How low can the energy of InP go?

64 nonrelativistic electrons move in the continuum among 2 fixed point nuclei: one of charge 49 and one of charge 15. All Coulomb terms are included. E is the infimum of the ground-state energy, in hartrees, over all positions of the nuclei. Bound it by hand.

Final and intermediate bounds are rounded outwards (lower ones down, upper ones up) unless marked ≈, with the constant K rounded down. Gaps come from the printed bounds.

1. The united atom. Drop every repulsion, and give a nucleus of charge Z the share Z/64 of the kinetic energy. The Hamiltonian becomes an average of bare atoms of charge 64, whose shells fill as 2, 8, 18, 32, 4:
E ≥ −2048·(2 + 8/4 + 18/9 + 32/16 + 4/25) ≥ −16720.

2. The nearest nucleus. The potential is linear in each nuclear charge, so at worst each is 0 or 49. By Baxter's inequality the whole potential energy is at least −Σ 99/dᵢ, where dᵢ is electron i's distance from the nearest nucleus. The kinetic energy at density ρ is at least K∫ρ^(5/3) (Lieb–Thirring), with K = 2.23 (Frank, Hundertmark, Jex and Nam), and Kρ^(5/3) − Wρ ≥ −cW₊^(5/2) with c = 0.4(0.6/K)^(3/2). Here c ≤ 0.0559. For W = 99/d − 99/0.2, ∫W₊^(5/2) ≤ 2·(5π²/4)·99^(5/2)·√0.2 ≤ 1077000, so
E ≥ −0.0559·1077000 − 64·99/0.2 ≥ −91890.

3. Teller's theorem. By Lieb and Oxford, Σ 1/rᵢⱼ averages at least the Hartree energy D less 1.68∫ρ^(4/3). Since 1.68ρ^(4/3) ≤ 0.1ρ^(5/3) + 0.84²ρ/0.1, that costs 0.84²·64/0.1 ≤ 451.6 and leaves K = 2.13, with c ≤ 0.0599. What remains is a Thomas–Fermi functional, in which atoms never bind, so each nucleus can be treated alone. The tangent to D at a cloud that screens Z/r to W = Z/(r(1 + ar)²) costs 0.4Z²a, and ∫W^(5/2) = (35π²/32)Z^(5/2)/√a.
In, with a = 3.2: 0.4·49²·3.2 + 0.0599·(35π²/32)·49^(5/2)/√3.2 ≤ 9149
P, with a = 2.1: 0.4·15²·2.1 + 0.0599·(35π²/32)·15^(5/2)/√2.1 ≤ 577.9
So E ≥ −9149 − 577.9 − 451.6 = −20357/2 ≥ −10180.

4. Separate atoms as the trial state. For this bound, take the fillings 1s² 2p⁶ 2s² 3d¹⁰ 3s² 3p⁶ 4f¹⁴ 4s² 4p⁵ and 1s² 2p⁶ 2s² 3d⁵, which needn't be the atom's own. Average over determinants and drop exchange. By Newton's theorem each pair repels by at most ⟨1/r⟩ of its later member, so each subshell sees a point charge Z* and can be hydrogenic. Within a nodeless one there is a further factor 1 − C(4n, 2n)/16ⁿ, at most 5/8 for 1s, 0.73 for 2p, 0.78 for 3d and 0.81 for 4f. Some combination of hydrogenic 2p, 3p and 4p is orthogonal to the 2p and 3p already chosen, and serves as 4p with energy at most −Z*²/32; likewise for 2s, 3s, 3p and 4s.
In 1s²: Z* = 49 − 5/16 = 48.6875, energy −2·48.6875²/2 ≤ −2370
In 2p⁶: Z* = 49 − 2 − 2.5·0.73 = 45.175, energy −6·45.175²/8 ≤ −1530
In 2s²: Z* = 49 − 8 − 0.5 = 40.5, energy −2·40.5²/8 ≤ −410
In 3d¹⁰: Z* = 49 − 10 − 4.5·0.78 = 35.49, energy −10·35.49²/18 ≤ −699
In 3s²: Z* = 49 − 20 − 0.5 = 28.5, energy −2·28.5²/18 ≤ −90
In 3p⁶: Z* = 49 − 22 − 2.5 = 24.5, energy −6·24.5²/18 ≤ −200
In 4f¹⁴: Z* = 49 − 28 − 6.5·0.81 = 15.735, energy −14·15.735²/32 ≤ −108
In 4s²: Z* = 49 − 42 − 0.5 = 6.5, energy −2·6.5²/32 ≤ −2.6
In 4p⁵: Z* = 49 − 44 − 2 = 3, energy −5·3²/32 ≤ −1.4
P 1s²: Z* = 15 − 5/16 = 14.6875, energy −2·14.6875²/2 ≤ −215.7
P 2p⁶: Z* = 15 − 2 − 2.5·0.73 = 11.175, energy −6·11.175²/8 ≤ −93.6
P 2s²: Z* = 15 − 8 − 0.5 = 6.5, energy −2·6.5²/8 ≤ −10.5
P 3d⁵: Z* = 15 − 10 − 2·0.78 = 3.44, energy −5·3.44²/18 ≤ −3.2
Adding the atoms, E ≤ −5411 − 323 ≤ −5730.

Result: −10180 ≤ E ≤ −5730. Relative to the trial state's total binding, 5730, the gaps are 192% (united atom), 1504% (Baxter and Lieb–Thirring) and 77.7% (Teller). Step 1 isn't extensive: for 4 copies of InP the united atom gives −32768·(2 + 8/4 + 18/9 + 32/16 + 50/25 + 72/36 + 74/49) ≈ −442700, below step 2's −367560.